Proving the ground-state spin of a dimer of face-sharing t₂g ions with eight electrons as Hund's coupling varies

The cluster has six orbitals and eight electrons, with model parameters in eV:
- ion A: orbitals a, e and e′ at ε = 0, with e and e′ raised by 0.5; U = 4, J = 0.8
- ion B: orbitals a, e and e′ at ε = −1, with e and e′ raised by 0.5; U = 4, J = 0.8
Each atom has Σ εᵢnᵢ + U Σ nᵢ↑nᵢ↓, plus Kanamori's (U − 5J/2)nᵢnⱼ − 2J Sᵢ·Sⱼ + J(c†ᵢ↑c†ᵢ↓cⱼ↓cⱼ↑ + h.c.) for each pair of its orbitals. The hopping −t Σσ (c†ᵢσ cⱼσ + h.c.) has t = 1 for A(a)–B(a); t = −0.25 for A(e)–B(e) and A(e′)–B(e′).

Let H(λ) be this Hamiltonian with J multiplied by λ. E(S) is the finite model's lowest energy with eight electrons and total spin S. Which spin is lowest at each point of 0.2 ≤ λ ≤ 1?

Lower bounds are rounded down, intervals where the spin is proved are rounded inwards, and those that contain a crossing outwards. Percentages come from the printed intervals.

Values on a grid prove nothing in between, but each E is a minimum of functions linear in λ, and so is concave. It therefore lies above the chord through any two lower bounds, between their points, and below the straight line ⟨H(λ)⟩ of any one trial state, whose slope is that state's energy of the J terms per unit λ. The lower bounds below come from verified Cholesky factorizations (the numbers of multiplets are 105 for S = 0 and 15 for S = 2; 0.1 s in all), and the lines from the lowest state at each point, rounded upwards.

λ | E(0) ≥ | line above E(0) | E(2) ≥ | line above E(2) | other spins ≥
0.2 | 41.7345 | 45.8802 − 20.728λ | 41.8399 | 46.0001 − 20.7999λ | 41.7770
0.5 | 35.5054 | 45.8951 − 20.7791λ | 35.5616 | 46.1672 − 21.2109λ | 35.5398
0.62 | 33.0117 | 45.8976 − 20.7836λ | 33.0120 | 46.2085 − 21.2845λ | 33.0448
1 | 25.1124 | 45.9027 − 20.7901λ | 24.8639 | 46.4952 − 21.6312λ | 25.0735

The lines above E(0) from λ = 0.2 and 0.5 meet at λ ≈ 0.291585, at a height of 39.8362. The nearest rival chord, under the other spins, is at 39.8729 there and clears both ends too, so S = 0 on that whole interval. The points were chosen one at a time, each near the middle of a long stretch that was still open. Using every interval's chords and the lines from its two ends, they decide this much:

point added | proved | share of the range left open
0.2 and 1 | S = 0 on (0.2, 0.421); S = 2 on (0.722, 1) | 38%
0.5 | S = 0 on (0.2, 0.59); S = 2 on (0.633, 1) | 5.4%
0.62 | S = 0 on (0.2, 0.62035); S = 2 on (0.62083, 1) | 0.060%

The singlet and the quintet cross somewhere in 0.62035 ≤ λ ≤ 0.62083. At λ = 0.62 their lines' slopes are −20.7836 and −21.2845, so raising λ favours the quintet.